Building Bazley's bound for ¹A₁, ³A₁ and ³B₂ in LiH₃⁴⁺ (T shape, R = 1.5 bohr)

Two electrons move in the continuum around fixed nuclei: H(2), H(3) and Li are each a distance R from H(1), with H(2) and H(3) opposite and Li at right angles to them, where R = 1.5. In atomic units Ĥ = h₁ + h₂ + 1/r₁₂, with h = −∇²/2 − 1/r_H(1) − 1/r_H(2) − 1/r_H(3) − 3/r_Li. Energies omit the nuclear repulsion, 2·1/1.5 + 3/1.5 + 2·3/2.1213 + 1/3 ≈ 6.495. The point group is C2v, with H(1) at (0, 0, −0.75), H(2) at (0, 1.50, −0.75), H(3) at (0, −1.50, −0.75) and Li at (0, 0, 0.75). In each of the sectors ¹A₁ (totally symmetric), ³A₁ and ³B₂ (transforming like y), the levels are E₀ ≤ E₁ ≤ …, with each multiplet counted once. Which configurations carry the lower bound on E₀?

Bounds are rounded outwards (lower ones down, upper ones up). Gaps and percentages come from the printed numbers.

The states of h below −0.83 are counted by the eigenvalues above 1 of its Birman–Schwinger kernel. Expanding that in 2024 Sturmians, with a bound on the rest, shows that eigenvalue number 30 is at most 0.975, so there are only 29: 12×a₁ + 7×b₂ + 7×b₁ + 3×a₂. Gaussian orbitals |i⟩ approximate those, and 3×a₁ + 2×b₂ + b₁ more, marked °, allow for correlation. Bounds on their residuals prove h ≥ Σ eᵢ|i⟩⟨i| − 0.83(1 − P), where P projects on all 35. These are the main ones used below, with their radius about the centre of charge, their mean inverse distance from each kind of centre (which shows where they sit) and their e:

orbital | √⟨r²⟩ | ⟨1/r_H(1)⟩ | ⟨1/r_H(2)⟩ | ⟨1/r_Li⟩ | e
1a₁ | 0.914 | 0.69 | 0.48 | 2.97 | −6.131
2a₁ | 1.25 | 1.34 | 0.70 | 0.82 | −3.510
1b₂ | 1.62 | 0.69 | 0.75 | 0.69 | −2.906
3a₁ | 2.1 | 0.57 | 0.51 | 0.74 | −2.321
2b₂ | 2.0 | 0.55 | 0.62 | 0.70 | −2.068
4a₁ | 2.0 | 0.69 | 0.54 | 0.69 | −1.976
5a₁ | 2.2 | 0.64 | 0.60 | 0.60 | −1.945
3b₂ | 3.0 | 0.42 | 0.40 | 0.43 | −1.488
4b₂ | 3.1 | 0.40 | 0.42 | 0.38 | −1.196
9a₁ | 3.7 | 0.42 | 0.33 | 0.39 | −1.130
7b₂ | 5.1 | 0.27 | 0.26 | 0.28 | −0.902
14a₁° | 2.1 | 1.17 | 0.50 | 1.83 | −0.480
15a₁° | 2.5 | 0.69 | 0.58 | 1.78 | −0.386
9b₂° | 2.4 | 0.57 | 0.70 | 1.06 | −0.205

Without repulsion a configuration has its bare energy, the sum of its e. A state with an electron outside P is only known to lie above −6.131 − 0.83 = −6.961, a ceiling on every bound from these orbitals. Bazley's projection restores part of the repulsion: by Cauchy–Schwarz, 1/r₁₂ is at least the operator that is (Q r₁₂ Q)⁻¹ on a set Q of configurations and 0 elsewhere, so that replacement lowers every level. A bound is set either by an eigenvalue of the matrix inside Q or by something left outside. Q starts from the lowest configuration. Each later step adds the lowest one outside if that holds the bound down, and otherwise the one that gains most at that step. The first few give a certificate: with their bare energies D on a diagonal and a rounded matrix M ≥ Q r₁₂ Q, completing squares in D + M⁻¹ − x leaves as many negative ones as there are eigenvalues below x. That is done with the exact M⁻¹ and shown rounded, without terms under 0.0005, and rounding M and x can leave it a little below the table's row for the same configurations. The conclusions use each table's last row, and not these short certificates.

¹A₁ has 15·16/2 (a₁⊗a₁) + 9·10/2 (b₂⊗b₂) + 8·9/2 (b₁⊗b₁) + 3·4/2 (a₂⊗a₂) = 207 configurations. From above, 256 correlated Gaussians give −10.5667, which leaves 1.6953 to recover from bare (1a₁)².

added to Q | its bare energy | bound set by | E₀ ≥ | recovered
(1a₁)² | −6.131 − 6.131 = −12.262 | Q's matrix | −10.909 | 79.8%
1a₁ 2a₁ | −6.131 − 3.510 = −9.641 | Q's matrix | −10.886 | 81.2%
1a₁ 3a₁ | −6.131 − 2.321 = −8.452 | Q's matrix | −10.872 | 82.0%
1a₁ 15a₁° | −6.131 − 0.386 = −6.517 | Q's matrix | −10.860 | 82.7%
1a₁ 5a₁ | −6.131 − 1.945 = −8.076 | Q's matrix | −10.846 | 83.5%
1a₁ 14a₁° | −6.131 − 0.480 = −6.611 | Q's matrix | −10.834 | 84.2%
1a₁ 4a₁ | −6.131 − 1.976 = −8.107 | Q's matrix | −10.820 | 85.1%
all 207 |  | Q's matrix | −10.712 | 91.4%

For the first three, with x = −10.875:

rows of M | rows of M⁻¹, to four decimals | diagonal of D + M⁻¹ − x
0.740  −0.172  0.143 | 1.4013  0.1379  −0.0928 | 0.0143
−0.172  1.603  −0.215 | 0.1379  0.6473  0.0650 | 1.8813
0.143  −0.215  1.839 | −0.0928  0.0650  0.5586 | 2.9816

The quadratic form is about 2.982(v₃ − 0.031v₁ + 0.022v₂)² + 1.880(v₂ + 0.074v₁)² + 0.0010v₁². Outside Q nothing is below 1a₁ 4a₁ at −8.107, so E₀ ≥ −10.875, against the table's −10.872.

³A₁ has 15·14/2 (a₁⊗a₁) + 9·8/2 (b₂⊗b₂) + 8·7/2 (b₁⊗b₁) + 3·2/2 (a₂⊗a₂) = 172 configurations. From above, 256 correlated Gaussians give −8.9911, which leaves 0.6499 to recover from bare 1a₁ 2a₁.

added to Q | its bare energy | bound set by | E₀ ≥ | recovered
1a₁ 2a₁ | −6.131 − 3.510 = −9.641 | Q's matrix | −9.053 | 90.5%
1a₁ 4a₁ | −6.131 − 1.976 = −8.107 | Q's matrix | −9.039 | 92.6%
2a₁ 3a₁ | −3.510 − 2.321 = −5.831 | Q's matrix | −9.035 | 93.2%
1a₁ 3a₁ | −6.131 − 2.321 = −8.452 | Q's matrix | −9.032 | 93.7%
1a₁ 9a₁ | −6.131 − 1.130 = −7.261 | Q's matrix | −9.030 | 94.0%
1a₁ 14a₁° | −6.131 − 0.480 = −6.611 | Q's matrix | −9.027 | 94.5%
2a₁ 4a₁ | −3.510 − 1.976 = −5.486 | Q's matrix | −9.026 | 94.6%
all 172 |  | Q's matrix | −9.007 | 97.6%

For the first three, with x = −9.036:

rows of M | rows of M⁻¹, to four decimals | diagonal of D + M⁻¹ − x
1.701  −0.368  −0.163 | 0.6132  0.0993  0.0402 | 0.0082
−0.368  2.260  0.032 | 0.0993  0.4586  0.0006 | 1.3876
−0.163  0.032  2.407 | 0.0402  0.0006  0.4182 | 3.6232

The quadratic form is about 3.623(v₃ + 0.011v₁)² + 1.388(v₂ + 0.072v₁)² + 0.0007v₁². Outside Q nothing is below 1a₁ 3a₁ at −8.452, so E₀ ≥ −9.036, against the table's −9.035.

³B₂ has 15·9 (a₁⊗b₂) + 8·3 (b₁⊗a₂) = 159 configurations. From above, 256 correlated Gaussians give −8.4336, which leaves 0.6034 to recover from bare 1a₁ 1b₂.

added to Q | its bare energy | bound set by | E₀ ≥ | recovered
1a₁ 1b₂ | −6.131 − 2.906 = −9.037 | Q's matrix | −8.488 | 91.0%
1a₁ 3b₂ | −6.131 − 1.488 = −7.619 | Q's matrix | −8.479 | 92.5%
1a₁ 2b₂ | −6.131 − 2.068 = −8.199 | Q's matrix | −8.471 | 93.8%
1b₂ 3a₁ | −2.906 − 2.321 = −5.227 | Q's matrix | −8.467 | 94.5%
2a₁ 2b₂ | −3.510 − 2.068 = −5.578 | Q's matrix | −8.465 | 94.8%
1a₁ 7b₂ | −6.131 − 0.902 = −7.033 | Q's matrix | −8.463 | 95.1%
1a₁ 9b₂° | −6.131 − 0.205 = −6.336 | Q's matrix | −8.460 | 95.6%
all 159 |  | Q's matrix | −8.447 | 97.8%

For the first three, with x = −8.472:

rows of M | rows of M⁻¹, to four decimals | diagonal of D + M⁻¹ − x
1.822  −0.353  −0.385 | 0.5854  0.0682  0.1107 | 0.0204
−0.353  2.923  0.066 | 0.0682  0.3503  0.0016 | 1.2033
−0.385  0.066  1.996 | 0.1107  0.0016  0.5223 | 0.7953

The quadratic form is about 1.203(v₂ + 0.057v₁ + 0.001v₃)² + 0.795(v₃ + 0.139v₁)² + 0.0012v₁². Outside Q nothing is below 1a₁ 4b₂ at −7.327, so E₀ ≥ −8.472, against the table's −8.471.

Taking out of the full Q every configuration with an orbital of one symmetry lowers the bounds by:

orbitals | ¹A₁ | ³A₁ | ³B₂
a₁ | 1.550 (to bare (1a₁)²) | 0.634 (to bare 1a₁ 2a₁) | 0.590 (to bare 1a₁ 1b₂)
b₂ | 0.018 | 0.002 | 0.590 (to bare 1a₁ 1b₂)
b₁ | 0.018 | 0.001 | 0.001
a₂ | under 0.001 | under 0.001 | 0.001

The full bounds took 63 s. In the vector that attains each (uncertified), the slack comes from the projected repulsion and from replacing h by e. Those two parts reach from the unrounded bound up to that vector's own true energy, and so need not add up to the gap to the Gaussians' upper bound. That gap is also given relative to the ionization energy (the ion's ground energy, from a separate trial function, less this level's upper bound: −6.128 + 10.566 = 4.438 for ¹A₁, −6.128 + 8.991 = 2.863 for ³A₁, −6.128 + 8.433 = 2.305 for ³B₂).

sector | leading weights | true − projected repulsion | ⟨h₁ + h₂⟩ − bare | gap
¹A₁ | (1a₁)² 0.976, 1a₁ 2a₁ 0.012, 1a₁ 3a₁ 0.0036 | 1.6165 − 1.4624 = 0.1541 | 0.0130 | 0.1453 (3.3%)
³A₁ | 1a₁ 2a₁ 0.987, 1a₁ 4a₁ 0.0076, 1a₁ 3a₁ 0.0029 | 0.6255 − 0.6132 = 0.0123 | 0.0051 | 0.0159 (0.56%)
³B₂ | 1a₁ 1b₂ 0.967, 1a₁ 2b₂ 0.025, 1a₁ 3b₂ 0.0051 | 0.5661 − 0.5569 = 0.0092 | 0.0056 | 0.0134 (0.58%)